Hydrogen in a lens-shaped cavity

Hard paraboloids keep an electron to r + z < 3 and r − z < 6, with H = −½∇² − 1/r, in atomic units. Enclose E, the lowest level with L_z = 2, in the 3D continuum.

Bounds are rounded outwards (lower ones down, upper ones up), as are the least and greatest ratios before they are added. Gaps come from the printed numbers.

The cavity runs from z = −3 to 1.5, so the free atom gives E ≥ −1/18. The ball of radius 1.5 about the nucleus fits inside, so a local-energy bound in it gives E ≤ 6.285. The ball of radius 4.5 contains the cavity, so a local-energy bound in it gives E ≥ 0.44876.

With ξ = r + z, η = r − z and ψ = (x + iy)² f(ξ)g(η), r(H − ε)ψ/ψ = α(ξ) + β(η) − 1, where
  αf = −ξf″ − 3f′ − ½εξf,
  βg = −ηg″ − 3g′ − ½εηg.
For positive f and g that vanish at the wall, min α + min β ≥ 1 proves E ≥ ε, and max α + max β ≤ 1 proves E ≤ ε, since (H − ε)ψ/ψ then has one sign (Barta). Put ξ = 3t in f and η = 6t in g, with derivatives in t from now on. When a quotient's numerator and denominator are expanded in t^j(1 − t)^(n − j), it is a weighted mean of the ratios of their coefficients.

At ε = 1.1:
  αf = −(1/3)t f″ − f′ − 1.65t f, and a finite α needs f″(1) = −3f′(1),
  f = (1 − t)(15 − 7t − 4t² + 2t³) = 15 − 22t + 3t² + 6t³ − 2t⁴,
  α = (22 − 10.75t − 4.45t² + 6.6t³ − 3.3t⁴)/(15 − 7t − 4t² + 2t³),
  with ratios 22/15 ≈ 1.4667, 77.25/53 ≈ 1.4575, 95.3/65 ≈ 1.4662, 53.45/33 ≈ 1.6197, 10.1/6 ≈ 1.6833.
  3βg = −0.5t g″ − 1.5g′ − 9.9t g, and a finite β needs g″(1) = −3g′(1),
  g = (1 − t)(5 + 9t − t² − 9t³ − 3t⁴ + 7t⁵ − 2t⁶) = 5 + 4t − 10t² − 8t³ + 6t⁴ + 10t⁵ − 9t⁶ + 2t⁷,
  β = (−6 − 15.5t + 4.9t² + 31.9t³ − 63.9t⁴ + 92.7t⁵ − 69.3t⁶ + 19.8t⁷)/[3(5 + 9t − t² − 9t³ − 3t⁴ + 7t⁵ − 2t⁶)],
  with ratios −6/15 ≈ −0.4000, −57.5/132 ≈ −0.4356, −214.1/474 ≈ −0.4517, −386.1/888 ≈ −0.4348, −407.3/918 ≈ −0.4437, −217.1/522 ≈ −0.4159, −58.5/153 ≈ −0.3824, −5.4/18 ≈ −0.3000.
Since 1.457 − 0.452 > 1, E ≥ 1.1.

At ε = 1.3:
  αf = −(1/3)t f″ − f′ − 1.95t f,
  f = (1 − t)(5 − 2t − 2t² + t³) = 5 − 7t + 3t³ − t⁴,
  α = (7 − 2.75t − 4.1t² + 3.9t³ − 1.95t⁴)/(5 − 2t − 2t² + t³),
  with ratios 7/5 ≈ 1.400, 25.25/18 ≈ 1.403, 29.65/22 ≈ 1.348, 15.45/11 ≈ 1.405, 2.1/2 ≈ 1.050.
  βg = −(1/6)t g″ − 0.5g′ − 3.9t g,
  g = (1 − t)(1 + 4t + t² − 7t³ + 3t⁴) = 1 + 3t − 3t² − 8t³ + 10t⁴ − 3t⁵,
  β = (−1.5 − 1.4t + 6.9t² − 21.4t³ + 27.3t⁴ − 11.7t⁵)/(1 + 4t + t² − 7t³ + 3t⁴),
  with ratios −1.5/1 ≈ −1.500, −8.9/9 ≈ −0.989, −13.7/27 ≈ −0.507, −24.1/30 ≈ −0.803, −7.9/13 ≈ −0.608, −1.8/2 ≈ −0.900.
Since 1.41 − 0.50 < 1, E ≤ 1.3.

Polynomials fitted to flatten α and β do better, and are checked exactly. Numerical solutions guide the fits and each ε. The ranges are taken at ε ≈ E, and gaps are relative to the rise 1.19 above the free level. Degree 2 gave no enclosure.
degree | range of α | range of β | lower | upper | relative gap | seconds
3 | 0.37 | 0.71 | 1.05 | 1.56 | 0.43 | 0.1
4 | 0.037 | 0.30 | 1.06 | 1.24 | 0.15 | 0.2
6 | 4.1e-4 | 0.013 | 1.1310 | 1.1375 | 0.0055 | 0.1
8 | 2.5e-6 | 2.8e-4 | 1.13398 | 1.13412 | 1.2e-4 | 0.2
11 | 2.3e-10 | 1.2e-7 | 1.134050587 | 1.134050645 | 4.9e-8 | 0.2
15 | 1.2e-14 | 6.7e-12 | 1.1340506161090 | 1.1340506161143 | 4.5e-12 | 0.2
α and β approach the separation constants 1.478 and −0.478 (uncertified).

Varying the limit on r + z:
limit on r + z | lower | upper
2.1 | 1.704067 | 1.704068
2.7 | 1.283721 | 1.283722
3 | 1.134050 | 1.134051
4.2 | 0.746549 | 0.746550